Raising a lower bound with dressed operators: 8 electrons in 6 orbitals of triplet selenium dioxide with its Se–O3 bond stretched to 1.85 Å

Triplet selenium dioxide (O₂Se, SMILES O=[Se]=O, with its heavy atoms numbered from the left), with its Se–O3 bond stretched from 1.62 to 1.85 Å. It lies in the xy plane. Bond lengths in Å: O1–Se 1.62. We keep 8 electrons in 6 localized ROHF/def2-SVP orbitals of the triplet, and freeze the other 42. Filled in the mean field: 1 = s(O3), 2 = s(O1), 3 = σ(Se–O3). Half filled: 4 = p(O3), 5 = πz*(O1–Se). Empty: 6 = σ*(Se–O3).

Let a_p and b_p remove an up and a down electron from orbital p, and E_pq = a_p†a_q + b_p†b_q. Then H = Σ h_pq E_pq + ½ Σ (pq|rs) (E_pq E_rs − δ_qr E_ps) is defined by these rounded integrals, with h_pq = h_qp and (pq|rs) = (qp|rs) = (rs|pq). Any others are set to zero. That can drop small repulsion integrals. With that and the rounding, this H is only a model of the active space. Energies are in millihartree.
h11 = −4221, h22 = −3155, h33 = −3944, h44 = −3796, h55 = −2533, h66 = −2729, h13 = −371, h14 = −8, h16 = 56, h23 = 2, h24 = 45, h26 = 16, h34 = −24, h36 = 531, h46 = −72
(11|11) = 848, (11|22) = 158, (11|33) = 569, (11|44) = 740, (11|55) = 225, (11|66) = 401, (22|22) = 850, (22|33) = 202, (22|44) = 175, (22|55) = 464, (22|66) = 277, (33|33) = 716, (33|44) = 619, (33|55) = 292, (33|66) = 486, (44|44) = 780, (44|55) = 242, (44|66) = 424, (55|55) = 423, (55|66) = 331, (66|66) = 425
(13|13) = 45, (14|14) = 132, (15|15) = 6, (16|16) = 34, (24|24) = 2, (25|25) = 62, (26|26) = 15, (34|34) = 47, (35|35) = 5, (36|36) = 126, (45|45) = 2, (46|46) = 19, (56|56) = 14
(11|12) = −3, (11|13) = −26, (11|16) = 51, (11|23) = 5, (11|24) = −17, (11|26) = −11, (11|34) = 2, (11|36) = −181, (11|46) = 26, (22|12) = −2, (22|13) = 4, (22|14) = 5, (22|16) = −13, (22|23) = 8, (22|24) = 28, (22|26) = 28, (22|34) = 8, (22|36) = 32, (33|12) = 2, (33|13) = 68, (33|16) = −45, (33|24) = −15, (33|26) = −13, (33|34) = 3, (33|36) = −134, (33|46) = 14, (44|13) = 37, (44|14) = 2, (44|16) = −4, (44|23) = 4, (44|24) = −19, (44|26) = −11, (44|34) = 3, (44|36) = −179, (44|46) = 24, (55|13) = 7, (55|16) = −20, (55|24) = 5, (55|26) = 10, (55|36) = 38, (55|46) = −2, (66|12) = 2, (66|13) = 27, (66|14) = −4, (66|16) = −29, (66|24) = −7, (66|34) = −5, (66|36) = −34, (66|46) = 5
(12|13) = 2, (12|14) = −3, (12|16) = −2, (13|16) = −36, (13|36) = −23, (14|16) = 7, (14|23) = −2, (14|34) = 42, (14|46) = −17, (15|56) = −3, (16|34) = 2, (23|26) = 2, (23|34) = −3, (23|36) = −5, (24|26) = 2, (24|36) = 5, (25|56) = 2, (26|36) = 4, (34|36) = −2, (34|46) = −23, (35|56) = 6, (36|46) = −11

E₀ is the lowest energy of this finite-basis H for 8 electrons with total spin 1. ⟨H⟩ is linear in the moments γ_pq = ⟨E_pq⟩ and Γ(pq|rs) = ⟨E_pq E_rs⟩ − δ_qr γ_ps, the spin-free one- and two-electron reduced density matrices (RDMs). As H is real, we can take the state to be real, with γ_pq = γ_qp and Γ(pq|rs) = Γ(rs|pq) = Γ(qp|sr). Minimizing ⟨H⟩ over all values of the moments that meet a chosen set of necessary conditions is a semidefinite program, and gives a lower bound (the variational 2-RDM method, or bootstrap).

Our operators are the excitations E_pq, the triplet excitations M_pq = √6 b_p†a_q, the singlet pairs S_pq = b_q a_p + b_p a_q, the triplet pairs T_pq = √6 a_q a_p, the hole pairs S† and T†, and c_p = √2 a_p and c†. The square roots only clear fractions. Averaging a state over all directions of its spin leaves γ and Γ unchanged, so we always do so, for trial states too. Then γ and Γ determine the averages of our operators' products. Normal ordering gives
⟨E_pq†E_rs⟩ = δ_pr γ_qs + Γ(qp|rs)
⟨M_pq†M_rs⟩ = 3δ_pr γ_qs − Γ(qp|rs) − 2Γ(qs|rp)
⟨S_pq†S_rs⟩ = Γ(pr|qs) + Γ(ps|qr)
⟨T_pq†T_rs⟩ = Γ(pr|qs) − Γ(ps|qr)
⟨c_p†c_q⟩ = γ_pq

The N-representability conditions that we impose are:
- Sum rules, two for the number of electrons and one for the total spin: Σ γ_pp = 8, Σ_r Γ(pq|rr) = 7γ_pq and Σ Γ(pq|qp) = −20.
- Box bounds: 0 ≤ γ_pp ≤ 2, 0 ≤ Γ(pp|qq) ≤ 4, and any other γ is within ±1 and Γ within ±2.
- ⟨A†A⟩ ≥ 0 for each single operator A above.
- The square O†O has ⟨O†O⟩ ≥ 0 for every real combination O of the operators in a chosen basis, so that their moment matrix ⟨A†B⟩ is positive semidefinite. It has a block for each type of operator, and the constant 1 counts as type E. Complete blocks give the P (S, T), Q (S†, T†) and G (E, M) conditions.

This H is small enough to diagonalize, so we do that first. To make a trial state, we take the main kets of the exact lowest state, and optimize and round their amplitudes. This trial state, which we don't normalize, gives an upper bound. In its kets, pq creates the singlet pair a_p†b_q† + a_q†b_p†, pp creates a_p†b_p†, and a lone p creates a_p†.
ψ = 100|11 22 33 4 5⟩ − 10|11 22 66 4 5⟩ − 4|11 22 46 3 5⟩ − 2|11 22 56 3 4⟩ − 2|13 22 66 4 5⟩ − 2|22 33 66 4 5⟩ + |15 22 33 4 6⟩
Its energy is U ≈ −17927.035, and its correlation energy, counted from its first ket, is 14.0. The orbitals hold 2.00, 2.00, 1.98, 1.00, 1.00 and 0.02 electrons. By the gap we mean U minus the lower bound, and by a gain or loss a rise or fall of the lower bound. We also solve with complete blocks beforehand, and use that bound and E₀ to judge our progress and decide when to stop.

We start with these operators in the basis:
Complete blocks: S†, T†
The bound is then −18198.0.

The solver's cost grows with the size of the moment matrix, so here we add dressed operators: fixed combinations of up to 8 terms, each of which takes only one row. To find candidates, we take the matrix that each block would have if it were complete, as 1 − θ times its value at the minimizer plus θ times its value in ψ. We search it for small submatrices with a negative eigenvalue, and round the lowest eigenvectors of the most promising. There are three ways to use each: imposing only its own square, adding it to the basis as one operator, so that it can mix with the others in its block, and adding each of its terms separately. Each way includes the one before. At each step we try each candidate as one operator, and keep the one that gains most. Afterwards we compare the three ways for the winner and a random sample of the others. Choices are made before rounding, and ties or very near ties are broken arbitrarily. Gains, losses and computed bounds follow from the rounded gaps, so a very small gain or loss shows as zero. Moments, matrix entries, weights and other diagnostics are each rounded from unrounded values, so they can disagree in the last digits, or show as zero when small. Numbers are computed in floating point unless they are called proved. Proved bounds are rounded outwards, and the windows between them come from the printed numbers, as do percentages. By the minimizer we mean the optimal moments, taken near their analytic centre if they aren't unique.

The dual solution is a certificate: it writes ⟨H⟩ as the bound plus nonnegative terms, such as weighted squares. A term's slack is its value in ψ, so the slacks add up to the gap and show where the bound, or ψ, falls short. In a tight certificate, an operator's square can therefore have a large weight only if the operator nearly annihilates ψ. A certificate's split into squares isn't unique, so squares that we quote in different places can come from different splits. If a square averages to −v at the minimizer, forcing it up to zero should raise the bound by about kv²/2, where k is its stiffness. A new operator often gains more than that, since it allows other squares too. One extra solve gives the stiffness of every square: 1/k = gᵀ(∇²Φ)⁻¹g, where g is the gradient of that average with respect to the independent moments, and Φ = −μ Σ log det is the interior-point solver's barrier, summed over the blocks and scalar inequalities, at the central path's point with μ = gap/200.

Step 1. The gap is 271.0. We try 20 candidates, and show 5.
Terms with most slack, taking at most one from each block: the square of T35† − 0.73 T56† − 0.14 T45† + 0.08 T25† + … with weight 58 has 96; the square of S33† + 0.82 S36† + 0.62 S66† + 0.5 S34† + … with weight 30 has 36.
The minimizer has Γ(33|46) = −1.17 (0.00 in ψ; coefficient 28 in ⟨H⟩, counting every term with this moment), Γ(34|63) = 0.46 (0.00 in ψ; coefficient −4 in ⟨H⟩), Γ(33|44) = 1.79, Γ(33|66) = 0, Γ(34|43) = −0.86 and Γ(36|63) = 0. For O = T36 + 0.5 T34,
⟨O†O⟩ = [Γ(33|66) − Γ(36|63)] + 0.25[Γ(33|44) − Γ(34|43)] + [Γ(33|46) − Γ(34|63)] = 0.00 + 0.66 − 1.63 = −0.97, against 0.75 in ψ.
θ | O | ⟨O†O⟩ | in ψ | k | kv²/2 | gain from its square | as one operator | as separate terms
0 | E36 − E44 − E46 + 0.9 E55 + 0.7 E63 − 0.6 E64 − 0.5 E33 | −8.9 | 2.2 | 2.9 | 115 | 46.9 | 46.9 | 218.9
0.7 | E36 − 0.7 E44 + 0.7 E55 | −1.6 | 0.02 | 190 | 243 | 165.5 | 165.5 | 167.6
0 | E36 − 0.8 E44 + 0.8 E55 + 0.6 E63 | −3.3 | 0.49 | 77 | 419 | 163.3 | 163.3 | 185.8
0.7 | S46 + 0.9 S44 − 0.4 S34 − 0.4 S36 | −2.8 | 0.12 | 5.1 | 20 | 18.4 | 18.4 | 25.7
0 | T36 + 0.5 T34 | −1.0 | 0.75 | 25 | 13 | 10.8 | 10.8 | 12.9
We keep E36 − 0.7 E44 + 0.7 E55. To see why E55 and E44 go together, note that E55|11 22 33 4 5⟩ = E44|11 22 33 4 5⟩. So this ket of ψ is annihilated by E55 − E44. Its square averages to 0 in ψ, against 1.0 for E55 alone.

Step 2. The gap is 105.5. We try 17 candidates, and show 5.
Terms with most slack: the square of S33† + 0.75 S66† + 0.71 S36† − 0.42 S16† + … with weight 30 has 49; the square of T45† + 0.74 T56† + 0.18 T15† − 0.06 T25† with weight 7.3 has 26.
The minimizer has γ46 = −0.60 (0.00 in ψ; coefficient −144 in ⟨H⟩), γ11 = 1.88, γ13 = 0.16, γ14 = −0.19, γ16 = −0.09, γ33 = 1.74, γ34 = 0.22, γ36 = 0.05, γ44 = 1.20 and γ66 = 0.18. For O = c6 + 0.5 c4 + 0.1 c1 − 0.1 c3,
⟨O†O⟩ = γ66 + 0.25γ44 + 0.01γ11 + 0.01γ33 + γ46 + 0.2γ16 − 0.2γ36 + 0.1γ14 − 0.1γ34 − 0.02γ13 = 0.516 (diagonal) − 0.672 (cross terms) = −0.156, against 0.31 in ψ.
θ | O | ⟨O†O⟩ | in ψ | k | kv²/2 | gain from its square | as one operator | as separate terms
0 | E46 + 0.5 E44 − 0.5 E55 + 0.4 E33 + 0.4 E64 − 0.2 E63 | −2.1 | 0.88 | 8.4 | 19 | 10.3 | 22.7 | 53.4
0.7 | S46 + 0.8 S44 − 0.2 S34 | −1.6 | 0.03 | 3.9 | 5.0 | 3.3 | 3.3 | 3.9
0 | S66 + 0.9 S36 | −1.2 | 0.04 | 24 | 17 | 16.6 | 16.6 | 19.3
0 | c6 + 0.5 c4 + 0.1 c1 − 0.1 c3 | −0.16 | 0.31 | 67 | 0.9 | 1.0 | 1.0 | 1.1
0 | c6 + 0.5 c4 | −0.12 | 0.27 | 66 | 0.5 | 0.7 | 0.7 | 0.8
We keep E46 + 0.5 E44 − 0.5 E55 + 0.4 E33 + 0.4 E64 − 0.2 E63. Note that E55|11 22 33 4 5⟩ = 0.5 E33|11 22 33 4 5⟩. So this ket of ψ is annihilated by E55 − 0.5 E33. Its square averages to 0.011 in ψ, against 1.0 for E55 alone.

Step 3. The gap is 82.8. We try 17 candidates, and show 5.
The minimizer has Γ(36|64) = −0.36 (0.00 in ψ; coefficient −22 in ⟨H⟩) and Γ(34|66) = 0.25 (0.00 in ψ; coefficient −10 in ⟨H⟩). For A = T36, B = T46 and C = T16,
⟨A†A⟩ = Γ(33|66) − Γ(36|63) = 0
⟨A†B⟩ = Γ(34|66) − Γ(36|64) = 0.61, ⟨B†B⟩ = Γ(44|66) − Γ(46|64) = 0.49
⟨A†C⟩ = Γ(13|66) − Γ(16|63) = 0.26, ⟨B†C⟩ = Γ(14|66) − Γ(16|64) = −0.45, ⟨C†C⟩ = Γ(11|66) − Γ(16|61) = 0.32
So O = A − 0.8B − 0.6C has ⟨O†O⟩ = −1.3, against 0.04 in ψ.
θ | O | ⟨O†O⟩ | in ψ | k | kv²/2 | gain from its square | as one operator | as separate terms
0.7 | E36 + 0.8 E66 − 0.6 E16 − 0.5 E44 + 0.4 E55 + 0.3 E63 − 0.1 E61 | −1.6 | 0.11 | 63 | 81 | 40.2 | 51.2 | 61.3
0.7 | E46 − 0.6 E16 + 0.6 E36 | −0.63 | 0.026 | 13 | 2.6 | 1.6 | 4.3 | 10.3
0 | S36 + S66 − 0.6 S16 | −2.0 | 0.04 | 17 | 34 | 25.2 | 25.2 | 27.7
0 | T36 − 0.8 T46 − 0.6 T16 | −1.3 | 0.04 | 2.8 | 2.4 | 1.8 | 1.8 | 6.4
0.7 | T36 − 0.6 T46 | −0.55 | 0.022 | 11 | 1.7 | 1.4 | 1.4 | 1.9
We keep E36 + 0.8 E66 − 0.6 E16 − 0.5 E44 + 0.4 E55 + 0.3 E63 − 0.1 E61. Note that E44|11 22 33 4 5⟩ = E55|11 22 33 4 5⟩. So this ket of ψ is annihilated by E44 − E55. Its square averages to 0 in ψ, against 1.0 for E44 alone.

Step 4. The gap is 31.6. We try 19 candidates, and show 5.
The minimizer has Γ(44|46) = −0.32 (0.00 in ψ; coefficient 48 in ⟨H⟩), Γ(44|44) = 0.16, Γ(44|66) = 0.06 and Γ(46|64) = −0.06. For O = S46 + 0.8 S44,
⟨O†O⟩ = [Γ(44|66) + Γ(46|64)] + 1.28Γ(44|44) + 3.2Γ(44|46) = 0.00 + 0.20 − 1.02 = −0.82, against 0.015 in ψ.
θ | O | ⟨O†O⟩ | in ψ | k | kv²/2 | gain from its square | as one operator | as separate terms
0 | E46 − 0.6 E66 + 0.4 E36 + 0.4 E44 + 0.2 E42 | −1.1 | 0.23 | 24 | 15 | 4.8 | 5.7 | 10.4
0.7 | M66 + 0.8 M46 + 0.3 M16 + 0.2 M64 | −3.0 | 0.15 | 2.0 | 9.0 | 4.4 | 4.4 | 5.8
0.7 | M66 + 0.9 M46 | −2.2 | 0.04 | 3.3 | 8.0 | 4.3 | 4.3 | 4.4
0 | S46 + 0.8 S44 | −0.82 | 0.015 | 24 | 8.1 | 4.5 | 4.5 | 4.9
0 | S46 − 0.9 S66 | −1.4 | 0.05 | 6.8 | 6.7 | 3.9 | 3.9 | 4.0
We keep E46 − 0.6 E66 + 0.4 E36 + 0.4 E44 + 0.2 E42. Since E36 puts an electron into the nearly full σ(Se–O3), it nearly annihilates ψ, and its square averages to only 0.021 there.

Step 5. The gap is 25.90. We try 15 candidates, and show 6.
Terms with most slack: the square of S33† − 0.48 S36† + 0.42 S22† − 0.37 S34† + … with weight 58 has 5; the square of E36 − 0.68 E44 + 0.62 E55 + 0.38 E66 + … with weight 113 has 3.3.
The minimizer has Γ(26|55) = −0.20 (0.00 in ψ; coefficient 20 in ⟨H⟩), Γ(26|44) = 0.09 (0.00 in ψ; coefficient −22 in ⟨H⟩), γ44 = 1.06, γ55 = 0.99, γ66 = 0.06, Γ(26|62) = −0.04, Γ(44|44) = 0.12, Γ(44|55) = 1.03 and Γ(55|55) = 0. For O = E26 + 0.7 E55 − 0.6 E44,
⟨O†O⟩ = [γ66 + Γ(26|62)] + 0.49[γ55 + Γ(55|55)] + 0.36[γ44 + Γ(44|44)] + 1.4Γ(26|55) − 1.2Γ(26|44) − 0.84Γ(44|55) = 0.02 + 0.49 + 0.42 − 0.28 − 0.11 − 0.87 = −0.33, against 0.010 in ψ.
θ | O | ⟨O†O⟩ | in ψ | k | kv²/2 | gain from its square | as one operator | as separate terms
0 | E26 + 0.8 E55 − 0.7 E44 + 0.5 E16 + 0.4 E34 | −0.56 | 0.011 | 36 | 5.6 | 3.91 | 4.30 | 10.36
0 | E45 − 0.9 E35 | −0.22 | 0.012 | 10 | 0.24 | 0.40 | 0.40 | 0.43
0 | E26 + 0.7 E55 − 0.6 E44 | −0.33 | 0.010 | 62 | 3.4 | 2.67 | 3.12 | 6.39
0 | M66 + 0.7 M16 − 0.5 M26 + 0.3 M34 + 0.1 M64 | −0.59 | 0.036 | 10 | 1.7 | 2.04 | 2.04 | 2.36
0 | S55 + S66 − 0.3 S16 + 0.1 S33 | −1.0 | 0.01 | 4.1 | 2.1 | 1.64 | 1.64 | 3.60
0 | S55 + 0.9 S66 | −0.75 | 0.036 | 4.5 | 1.3 | 1.12 | 1.12 | 1.37
We keep E26 + 0.8 E55 − 0.7 E44 + 0.5 E16 + 0.4 E34. Since E34 puts an electron into the nearly full σ(Se–O3), it nearly annihilates ψ, and its square averages to only 0.012 there.

Step 6. The gap is 21.60. We try 15 candidates, and show 5.
Slack in each block or other part of the certificate, leaving out any that rounds to zero: single operators 1.9, E 4.1, S† 10.2, T† 5.4.
The off-diagonal moments that lower the minimizer's energy most, relative to ψ, are γ13 = 0.029 (0.005 in ψ; coefficient −742 in ⟨H⟩), Γ(36|36) = −0.34 (−0.20 in ψ; coefficient 126 in ⟨H⟩) and Γ(11|36) = 0.08 (0.04 in ψ; coefficient −362 in ⟨H⟩).
The minimizer has Γ(34|66) = −0.13 (0.00 in ψ; coefficient −10 in ⟨H⟩) and Γ(26|64) = −0.08 (0.00 in ψ; coefficient 0 in ⟨H⟩). For A = T36, B = T46 and C = T26,
⟨A†A⟩ = Γ(33|66) − Γ(36|63) = 0.02
⟨A†B⟩ = Γ(34|66) − Γ(36|64) = −0.12, ⟨B†B⟩ = Γ(44|66) − Γ(46|64) = 0.14
⟨A†C⟩ = Γ(23|66) − Γ(26|63) = 0.00, ⟨B†C⟩ = Γ(24|66) − Γ(26|64) = 0.13, ⟨C†C⟩ = Γ(22|66) − Γ(26|62) = 0.15
So O = A + 0.8B − 0.5C has ⟨O†O⟩ = −0.15, against 0.050 in ψ.
θ | O | ⟨O†O⟩ | in ψ | k | kv²/2 | gain from its square | as one operator | as separate terms
0 | E55 − 0.9 E34 − 0.9 E66 + 0.7 E16 + 0.6 E14 + 0.5 E24 − 0.5 E33 | −0.90 | 0.022 | 2.9 | 1.2 | 0.96 | 1.52 | 6.67
0 | E16 − 0.6 E66 | −0.053 | 0.018 | 570 | 0.80 | 0.70 | 1.49 | 2.11
0.7 | S55 + 0.8 S66 | −0.72 | 0.028 | 5.1 | 1.3 | 1.26 | 1.26 | 1.46
0 | S55 + S66 + 0.1 S33 | −1.0 | <0.01 | 3.4 | 1.7 | 1.48 | 1.48 | 1.76
0 | T36 + 0.8 T46 − 0.5 T26 | −0.15 | 0.050 | 20 | 0.23 | 0.36 | 0.36 | 0.37
We keep E55 − 0.9 E34 − 0.9 E66 + 0.7 E16 + 0.6 E14 + 0.5 E24 − 0.5 E33. The sum E33 + E66 counts the electrons in σ(Se–O3) and σ*(Se–O3) together, and that number fluctuates much less than its parts: its variance is 0.0026 in ψ, against 0.042 for E33 alone.

Step 7. The gap is 20.08. We try 16 candidates, and show 5.
The minimizer has Γ(56|56) = −0.29 (0.00 in ψ; coefficient 14 in ⟨H⟩), Γ(33|33) = 1.95, Γ(35|35) = 0.05, Γ(36|36) = −0.32, Γ(55|55) = 0 and Γ(66|66) = 0.04. For O = S55 + S66 + 0.1 S33,
⟨O†O⟩ = 2Γ(55|55) + 2Γ(66|66) + 0.02Γ(33|33) + 4Γ(56|56) + 0.4Γ(35|35) + 0.4Γ(36|36) = 0.00 + 0.08 + 0.04 − 1.16 + 0.02 − 0.13 = −1.15, against less than 0.01 in ψ.
θ | O | ⟨O†O⟩ | in ψ | k | kv²/2 | gain from its square | as one operator | as separate terms
0 | E56 + 0.8 E54 | −0.18 | 0.013 | 13 | 0.21 | 0.41 | 0.41 | 0.62
0 | E46 + 0.1 E44 | −0.023 | 0.025 | 4400 | 1.2 | 1.00 | 2.82 | 3.52
0 | S55 + S66 + 0.1 S33 | −1.2 | <0.01 | 3.3 | 2.4 | 1.76 | 1.76 | 1.95
0 | T36 − 0.7 T46 + 0.4 T26 − 0.3 T16 + 0.1 T34 | −0.11 | 0.062 | 33 | 0.20 | 0.26 | 0.26 | 0.29
0.7 | T36 − 0.4 T46 − 0.3 T16 + 0.03 T34 | −0.045 | 0.015 | 79 | 0.08 | 0.12 | 0.12 | 0.22
We keep E46 + 0.1 E44.

Step 8. The gap is 17.26. We try 17 candidates, and show 5.
Terms with most slack: the square of S33† + 0.51 S22† + 0.45 S55† + 0.43 S11† + … with weight 54 has 3.9; the square of E36 − 0.59 E44 + 0.56 E55 − 0.29 E16 + … with weight 132 has 2.8; the square of T34† + 0.2 T36† + 0.12 T14† − 0.11 T24† + … with weight 47 has 1.8.
The minimizer has Γ(34|66) = 0.05 (0.00 in ψ; coefficient −10 in ⟨H⟩) and Γ(36|64) = −0.027 (0.000 in ψ; coefficient −22 in ⟨H⟩). For A = T36, B = T46, C = T16 and D = T26,
⟨A†A⟩ = Γ(33|66) − Γ(36|63) = 0.011
⟨A†B⟩ = Γ(34|66) − Γ(36|64) = 0.081, ⟨B†B⟩ = Γ(44|66) − Γ(46|64) = 0.16
⟨A†C⟩ = Γ(13|66) − Γ(16|63) = 0.061, ⟨B†C⟩ = Γ(14|66) − Γ(16|64) = −0.06, ⟨C†C⟩ = Γ(11|66) − Γ(16|61) = 0.12
⟨A†D⟩ = Γ(23|66) − Γ(26|63) = −0.01, ⟨B†D⟩ = Γ(24|66) − Γ(26|64) = 0.08, ⟨C†D⟩ = Γ(12|66) − Γ(16|62) = 0.00, ⟨D†D⟩ = Γ(22|66) − Γ(26|62) = 0.16
So O = A − 0.6B − 0.5C + 0.2D has ⟨O†O⟩ = −0.11, against 0.028 in ψ.
θ | O | ⟨O†O⟩ | in ψ | k | kv²/2 | gain from its square | as one operator | as separate terms
0 | E46 + 0.9 E26 − 0.7 E16 − 0.7 E55 + 0.5 E66 + 0.3 E33 − 0.3 E43 | −0.35 | 0.077 | 21 | 1.3 | 1.50 | 2.65 | 5.76
0.7 | E26 + E46 − 0.1 E43 | −0.14 | 0.012 | 88 | 0.86 | 0.89 | 1.73 | 3.06
0 | E46 − 0.2 E43 | −0.031 | 0.029 | 1100 | 0.53 | 0.58 | 1.71 | 2.08
0.7 | M16 + 0.6 M66 | −0.10 | 0.006 | 32 | 0.16 | 0.30 | 0.30 | 0.33
0 | T36 − 0.6 T46 − 0.5 T16 + 0.2 T26 | −0.11 | 0.028 | 60 | 0.36 | 0.72 | 0.72 | 0.80
We keep E46 + 0.9 E26 − 0.7 E16 − 0.7 E55 + 0.5 E66 + 0.3 E33 − 0.3 E43. The sum E33 + E66 counts the electrons in σ(Se–O3) and σ*(Se–O3) together, and that number fluctuates much less than its parts: its variance is 0.0026 in ψ, against 0.046 for E66 alone.

Step 9. The gap is 14.61. We try 16 candidates, and show 5.
The minimizer has Γ(56|56) = −0.19 (0.00 in ψ; coefficient 14 in ⟨H⟩) and Γ(35|56) = −0.13 (−0.02 in ψ; coefficient 12 in ⟨H⟩). For A = E56, B = E35, C = E15 and D = E65,
⟨A†A⟩ = γ66 + Γ(56|65) = 0
⟨A†B⟩ = Γ(35|65) = 0.005, ⟨B†B⟩ = γ55 + Γ(35|53) = 0.01
⟨A†C⟩ = Γ(15|65) = −0.002, ⟨B†C⟩ = Γ(15|53) = 0.00, ⟨C†C⟩ = γ55 + Γ(15|51) = 0
⟨A†D⟩ = Γ(56|56) = −0.19, ⟨B†D⟩ = Γ(35|56) = −0.13, ⟨C†D⟩ = Γ(15|56) = 0.10, ⟨D†D⟩ = γ55 + Γ(56|65) = 0.95
So O = A + 0.6B − 0.5C + 0.3D has ⟨O†O⟩ = −0.094, against 0.093 in ψ.
θ | O | ⟨O†O⟩ | in ψ | k | kv²/2 | gain from its square | as one operator | as separate terms
0 | E56 − 0.5 E15 + 0.5 E35 + 0.3 E65 − 0.1 E51 | −0.10 | 0.10 | 180 | 0.90 | 0.75 | 0.75 | 1.86
0 | E56 + 0.6 E35 − 0.5 E15 + 0.3 E65 | −0.094 | 0.093 | 210 | 0.93 | 0.82 | 0.82 | 1.83
0.7 | M36 − 0.1 M63 + 0.06 M44 − 0.04 M55 | −0.041 | 0.0043 | 430 | 0.36 | 0.70 | 0.70 | 1.81
0 | S66 + 0.9 S55 + 0.1 S33 | −0.75 | 0.005 | 5.3 | 1.5 | 1.31 | 1.31 | 1.55
0 | T36 − 0.4 T16 − 0.2 T46 | −0.0079 | 0.010 | 280 | 0.01 | 0.01 | 0.01 | 0.01
We keep S66 + 0.9 S55 + 0.1 S33. Note that S66|11 22 66 4 5⟩ = S33|11 22 33 4 5⟩. These kets have amplitudes −10 and 100 in ψ, so they cancel in S66 + 0.1 S33. Its square averages to 0.0048 in ψ, against 0.044 for S66 alone.

Step 10. The gap is 13.30. We try 18 candidates, and show 5.
The minimizer has Γ(34|66) = 0.027 (0.000 in ψ; coefficient −10 in ⟨H⟩) and Γ(44|66) = 0.08 (0.02 in ψ). For A = M36, B = M46 and C = M63,
⟨A†A⟩ = 3γ66 − 2Γ(33|66) − Γ(36|63) = 0.122
⟨A†B⟩ = −2Γ(34|66) − Γ(36|64) = −0.056, ⟨B†B⟩ = 3γ66 − 2Γ(44|66) − Γ(46|64) = 0
⟨A†C⟩ = −3Γ(36|36) = 0.91, ⟨B†C⟩ = −3Γ(36|46) = −0.09, ⟨C†C⟩ = 3γ33 − 2Γ(33|66) − Γ(36|63) = 5.85
So O = A + 0.8B − 0.1C has ⟨O†O⟩ = −0.077, against 0.029 in ψ.
θ | O | ⟨O†O⟩ | in ψ | k | kv²/2 | gain from its square | as one operator | as separate terms
0.7 | E55 + 0.8 E36 + 0.7 E16 − 0.7 E66 + 0.5 E13 − 0.5 E33 + 0.1 E63 | −0.11 | 0.004 | 83 | 0.50 | 0.67 | 1.16 | 4.07
0 | E15 − 0.1 E65 | −0.014 | 0.0071 | 5300 | 0.52 | 0.48 | 0.48 | 0.69
0 | E15 − E35 + 0.5 E45 − 0.3 E65 | −0.088 | 0.083 | 140 | 0.54 | 0.60 | 0.60 | 1.17
0 | M36 + 0.8 M46 − 0.1 M63 | −0.077 | 0.029 | 69 | 0.20 | 0.28 | 0.28 | 0.50
0 | T36 − 0.4 T16 | −0.024 | 0.0090 | 450 | 0.13 | 0.22 | 0.22 | 0.22
We keep E55 + 0.8 E36 + 0.7 E16 − 0.7 E66 + 0.5 E13 − 0.5 E33 + 0.1 E63. Note that E36|11 22 66 4 5⟩ = E63|11 22 33 4 5⟩. These kets have amplitudes −10 and 100 in ψ, so they cancel in E36 + 0.1 E63. Its square averages to 0.0012 in ψ, against 0.021 for E36 alone.

Step 11. The gap is 12.14. We try 18 candidates, and show 6.
Slack by part: single operators 1.0, E 3.4, S† 5.5, T† 2.2.
Terms with most slack: the square of E36 − 0.58 E44 + 0.58 E55 − 0.35 E46 + … with weight 122 has 2.7; the square of S34† − 0.72 S33† − 0.51 S11† − 0.51 S22† + … with weight 65 has 2.2; the square of T34† + 0.32 T14† + 0.27 T36† − 0.16 T24† + … with weight 41 has 1.2.
The minimizer has Γ(26|66) = −0.015 (0.000 in ψ; coefficient 0 in ⟨H⟩) and Γ(26|64) = 0.018 (0.000 in ψ; coefficient 0 in ⟨H⟩). For A = M66, B = M24 and C = M26,
⟨A†A⟩ = 3γ66 − 3Γ(66|66) = 0.01
⟨A†B⟩ = −Γ(24|66) − 2Γ(26|64) = −0.054, ⟨B†B⟩ = 3γ44 − 2Γ(22|44) − Γ(24|42) = 0.01
⟨A†C⟩ = −3Γ(26|66) = 0.05, ⟨B†C⟩ = 3γ46 − 2Γ(22|46) − Γ(24|62) = 0.00, ⟨C†C⟩ = 3γ66 − 2Γ(22|66) − Γ(26|62) = 0.01
So O = A + 0.7B − 0.6C has ⟨O†O⟩ = −0.12, against 0.008 in ψ.
θ | O | ⟨O†O⟩ | in ψ | k | kv²/2 | gain from its square | as one operator | as separate terms
0.7 | E24 + 0.8 E55 − 0.5 E66 − 0.4 E33 + 0.2 E31 + 0.2 E34 | −0.067 | 0.0013 | 100 | 0.22 | 0.25 | 0.33 | 2.28
0 | M36 − 0.6 M66 + 0.4 M26 + 0.4 M46 + 0.1 M44 − 0.1 M55 − 0.1 M63 | −0.16 | 0.032 | 64 | 0.82 | 1.06 | 1.06 | 3.24
0 | M66 + 0.7 M24 − 0.6 M26 | −0.12 | 0.008 | 39 | 0.28 | 0.15 | 0.15 | 0.29
0.7 | M36 − 0.7 M66 + 0.5 M26 + 0.3 M46 + 0.1 M44 − 0.1 M63 − 0.04 M55 | −0.17 | 0.019 | 55 | 0.79 | 0.87 | 0.87 | 3.24
0 | M36 − 0.4 M66 + 0.1 M44 − 0.1 M55 − 0.1 M63 | −0.093 | 0.025 | 240 | 1.0 | 1.75 | 1.75 | 2.75
0 | S66 + 0.7 S44 − 0.1 S13 + 0.1 S33 − 0.1 S34 | −0.15 | 0.019 | 17 | 0.19 | 0.23 | 0.33 | 0.57
We keep M36 − 0.4 M66 + 0.1 M44 − 0.1 M55 − 0.1 M63.

Step 12. The gap is 10.39. We try 17 candidates, and show 5.
θ | O | ⟨O†O⟩ | in ψ | k | kv²/2 | gain from its square | as one operator | as separate terms
0 | E45 − 0.9 E25 | −0.044 | 0.0036 | 190 | 0.18 | 0.23 | 0.23 | 0.23
0 | E45 − 0.8 E25 − 0.6 E15 | −0.062 | 0.0041 | 160 | 0.31 | 0.43 | 0.43 | 0.44
0.7 | M16 + M26 + M36 + 0.9 M66 + 0.8 M24 + 0.8 M46 − 0.1 M63 | −0.35 | 0.033 | 4.9 | 0.30 | 0.42 | 0.73 | 1.90
0.7 | M66 + 0.9 M24 + 0.5 M16 | −0.084 | 0.0072 | 28 | 0.10 | 0.14 | 0.31 | 0.40
0.7 | S44 + S66 + 0.1 S33 | −0.24 | 0.005 | 8.9 | 0.26 | 0.29 | 0.35 | 0.38
We keep M16 + M26 + M36 + 0.9 M66 + 0.8 M24 + 0.8 M46 − 0.1 M63.

Step 13. The gap is 9.66. We try 16 candidates, and show 6.
θ | O | ⟨O†O⟩ | in ψ | k | kv²/2 | gain from its square | as one operator | as separate terms
0 | E54 − 0.9 E56 | −0.028 | 0.013 | 10 | <0.01 | 0.01 | 0.01 | 0.01
0.7 | E55 + 0.8 E24 − 0.5 E11 | −0.020 | 0.0006 | 260 | 0.05 | 0.08 | 0.17 | 0.56
0 | E13 − 0.8 E44 + 0.8 E55 | −0.023 | 0.0026 | 990 | 0.26 | 0.27 | 0.48 | 1.44
0 | M36 − 0.8 M46 − 0.2 M63 + 0.1 M44 − 0.1 M55 + 0.1 M64 + 0.04 M61 | −0.10 | 0.14 | 54 | 0.27 | 0.36 | 0.56 | 2.21
0 | M36 − M46 − 0.2 M63 + 0.1 M64 | −0.10 | 0.13 | 41 | 0.21 | 0.33 | 0.87 | 1.36
0.7 | S44 + S66 + 0.1 S33 | −0.28 | 0.005 | 8.9 | 0.35 | 0.39 | 0.44 | 0.48
We keep M36 − M46 − 0.2 M63 + 0.1 M64.

Step 14. The gap is 8.79. We try 16 candidates, and show 6.
θ | O | ⟨O†O⟩ | in ψ | k | kv²/2 | gain from its square | as one operator | as separate terms
0 | E46 + 0.6 E16 + 0.3 E36 + 0.1 E42 − 0.1 E43 + 0.1 E64 | −0.044 | 0.033 | 170 | 0.16 | 0.23 | 0.41 | 1.71
0 | M66 + 0.9 M24 | −0.049 | 0.0077 | 93 | 0.11 | 0.13 | 0.30 | 0.35
0 | S66 + 0.8 S44 − 0.1 S13 + 0.1 S33 | −0.23 | 0.009 | 14 | 0.37 | 0.42 | 0.52 | 0.63
0 | S44 + S66 | −0.21 | 0.044 | 8.6 | 0.19 | 0.22 | 0.34 | 0.42
0 | T36 − 0.4 T16 | −0.018 | 0.0090 | 560 | 0.09 | 0.19 | 0.19 | 0.19
0.7 | T36 − 0.3 T16 − 0.1 T46 | −0.018 | 0.0075 | 640 | 0.10 | 0.19 | 0.19 | 0.21
We keep S66 + 0.8 S44 − 0.1 S13 + 0.1 S33.

Step 15. The gap is 8.27. We try 17 candidates, and show 4.
Terms with most slack: the square of E36 + 0.59 E55 − 0.57 E44 + 0.24 E66 + … with weight 142 has 1.7; the square of S34† − 0.51 S11† − 0.46 S22† + 0.43 S14† + … with weight 77 has 1.2.
θ | O | ⟨O†O⟩ | in ψ | k | kv²/2 | gain from its square | as one operator | as separate terms
0 | E24 + E55 − 0.5 E33 − 0.5 E66 + 0.3 E31 − 0.3 E46 | −0.074 | 0.0024 | 83 | 0.23 | 0.26 | 0.43 | 1.44
0.7 | M66 − 0.6 M26 − 0.5 M14 + 0.5 M24 − 0.4 M46 − 0.2 M36 | −0.12 | 0.014 | 23 | 0.17 | 0.22 | 0.27 | 0.72
0 | T36 − 0.4 T16 | −0.020 | 0.0090 | 580 | 0.12 | 0.35 | 0.35 | 0.35
0 | T36 − 0.4 T16 − 0.1 T46 | −0.022 | 0.0094 | 540 | 0.13 | 0.37 | 0.37 | 0.38
We keep E24 + E55 − 0.5 E33 − 0.5 E66 + 0.3 E31 − 0.3 E46.

With 15 dressed operators, the bound is −17934.88 and the gap is 7.84. We stop here to keep the program small. The operators' squares alone would leave a gap of 43.1, and their separate terms (33 operators) would leave 5.37.
For comparison, a greedy search with up to 15 plain operators picks these, with the gap after each: E36, E44, E46 and E55 → 75.0; E66 → 48.9; E63 → 27.87; E16 → 21.63; E26 → 17.79; E43 → 15.76; E24 → 13.93; E13 → 12.73; E64 → 11.75; E61 → 10.90; S55 and S66 → 9.94.

Completing every block, which gives all of P, Q and G, would leave a gap of 3.62. Adding the T1 and T2 conditions as well, ⟨O†O + OO†⟩ ≥ 0 for every cubic O, would leave 0.555.

The sum-of-squares certificate for the conditions that we chose, rounded to rational numbers and verified in exact arithmetic, proves E₀ ≥ −17934.88. These are some of its main squares:
weight | operator | slack
308 | S14† + 0.25 S34† − 0.05 S46† + 0.03 S16† + … | 0.3
206 | S11† + 0.16 S44† + 0.15 S16† + 0.1 S13† + … | 0.2
190 | S13† − 0.4 S16† + 0.37 S33† − 0.13 S36† + … | 0.05
161 | T14† + 0.22 T34† − 0.04 T12† + 0.03 T13† + … | 0.1
150 | E36 + 0.59 E55 − 0.53 E44 + 0.24 E66 + … | 1.5
57 | T15† + 0.51 T35† + … | 0.3

With the trial state, we have proved −17934.88 ≤ E₀ ≤ −17927.03, a window of 7.85, or 56% of ψ's correlation energy. Our earlier diagonalization gave E₀ ≈ −17927.53, so the lower bound is off by 7.35 and the upper by 0.50.